How a Zeeman field on As1 polarizes the rest of arsabenzene

Arsabenzene, C₅H₅As, is the planar ring As–CH–CH–CH–CH–CH, numbered 1 to 6 in that order. The ring atoms lie on a circle in the yz plane, with z pointing from its centre to As1 and numbers increasing from +z towards +y, and outside bonds are radial. Its bonds, and their symmetric copies, are As1–C2 = 1.86, C2–C3 = 1.40, C3–C4 = 1.40 and C–H = 1.09 Å. Ĥ is the Coulomb Hamiltonian of 6 π electrons (62 more are frozen) in 6 orbitals: π₁² π₂² π₃² of Hartree–Fock (RHF) in cc-pVDZ, and the 3 virtual π combinations closest to the STO-3G space. Its rounded integrals define a finite-basis problem, not the continuum one. Energies are in Eh, with totals counted from E(RHF) = −2426.394 Eh. The Fock levels are π₁ −0.483 (25% on C4), π₂ −0.356 (27% each on C2 and C6), π₃ −0.303 (43% on As1), π₄ 0.138 (44% on As1), π₅ 0.225 (27% each on C3 and C5) and π₆ 0.410 (28% on C4). Percentages are uncertified weights of orbitals on atoms and, below, of vectors in excitations i → a of the RHF determinant (only the largest are listed).

ψ is the lowest of 95 ¹A₁ states (in C₂v), with energy E₀. Let O_b be the π spin S_z on atom b, in Löwdin-orthogonalized projections of the valence STO-3G functions. Adding −εO_a to Ĥ, where a is As1, changes ⟨O_b⟩ by εR_b to first order. Bound R_b, first when b is C4. Bounds are rounded outwards. Widths are taken from the printed bounds; other table entries, intermediate steps and diagnostics use unrounded values.

As an exception, the self-response's ratio to the uncoupled one comes from the printed numbers. Its range is rounded outwards.

R_b = 2⟨f|K⁻¹|g⟩, where K = Ĥ − E₀, and f and g are O_aψ and O_bψ, both triplets. An untimed diagonalization, then verified, supplies ψ and the gap in K ⪰ Δ for each symmetry in which f has a part:
symmetry | states | lowest state | Δ | f consists of | ‖f‖ | ‖g‖ | ⟨f, g⟩
³A₁ | 93 | 81% π₃ → π₄ | 0.137 | 72% π₃ → π₄ and 11% π₁ → π₄ | 0.407 | 0.3999 | −0.0415

For any x and y, with residuals r = f − Kx and s = g − Ky, J = ⟨f, y⟩ + ⟨x, s⟩ is off by ⟨r|K⁻¹|s⟩. As ‖2K⁻¹ − 1/Δ‖ ≤ 1/Δ, R_b lies in 2J + (⟨r, s⟩ ± ‖r‖‖s‖)/Δ (Barnsley–Robinson). With x = y = 0 this is (−0.04146 ± 0.4070×0.3999)/0.137 ≈ [−1.50, 0.89]. Taking x = f/ω, with f's mean excitation energy ω = 0.172, and y likewise, gives −0.7783 + (−0.01012 ± 0.2129×0.1980)/0.137 ≈ [−1.16, −0.54]. Later rows make J stationary in larger spaces: the span of O_cψ over all atoms c, or excitations of the determinant. Widths are relative to the uncertified R_b = −0.901.
x and y | dimension | ms | 2J | centre shift | ± | R_b | relative width | R_a
x = y = 0 | 0 | 1 | 0 | −0.303 | 1.188 | [−1.50, 0.89] | 265% | [0.00, 2.42]
x ∝ f, y ∝ g | 1 | 1 | −0.778 | −0.074 | 0.308 | [−1.16, −0.54] | 69% | [1.92, 2.59]
span of all O_cψ | 3 | 1 | −0.778 | −0.215 | 0.287 | [−1.28, −0.70] | 64% | [2.00, 2.63]
singles | 5 | 1 | −0.57 | −0.746 | 1.291 | [−2.61, −0.02] | 287% | [1.37, 4.67]
up to doubles | 26 | 1 | −0.62 | −0.729 | 1.186 | [−2.54, −0.16] | 264% | [1.61, 4.70]
up to triples | 67 | 1 | −0.887 | −0.077 | 0.138 | [−1.11, −0.82] | 32% | [2.13, 2.54]
up to quadruples | 88 | 1 | −0.892 | −0.052 | 0.065 | [−1.01, −0.87] | 16% | [2.16, 2.34]

The 3 vectors made from the correlated ψ give an interval 4.1 times narrower than the 26 excitations of the determinant.

For all atoms, beside the uncertified sum over uncoupled RHF orbitals:
b | bonds from As1 | ⟨f, g⟩ | uncoupled | x ∝ f, y ∝ g | span of all O_cψ | up to quadruples | first of all the trial spaces to fix the sign
As1 | 0 | 0.1656 | 0.523 | [1.92, 2.59] | [2.00, 2.63] | [2.16, 2.34] | x ∝ f, y ∝ g
C2, C6 | 1 | −0.0816 | −0.201 | [−1.35, −0.89] | [−1.40, −0.96] | [−1.22, −1.08] | x ∝ f, y ∝ g
C3, C5 | 2 | 0.0195 | 0.005 | [0.21, 0.67] | [0.30, 0.73] | [0.43, 0.55] | x ∝ f, y ∝ g
C4 | 3 | −0.0415 | −0.131 | [−1.16, −0.54] | [−1.28, −0.70] | [−1.01, −0.87] | x ∝ f, y ∝ g

The signs provably alternate with the number of bonds. By the best bounds on R_a, the self-response is 4.13 to 4.48 times the uncoupled one.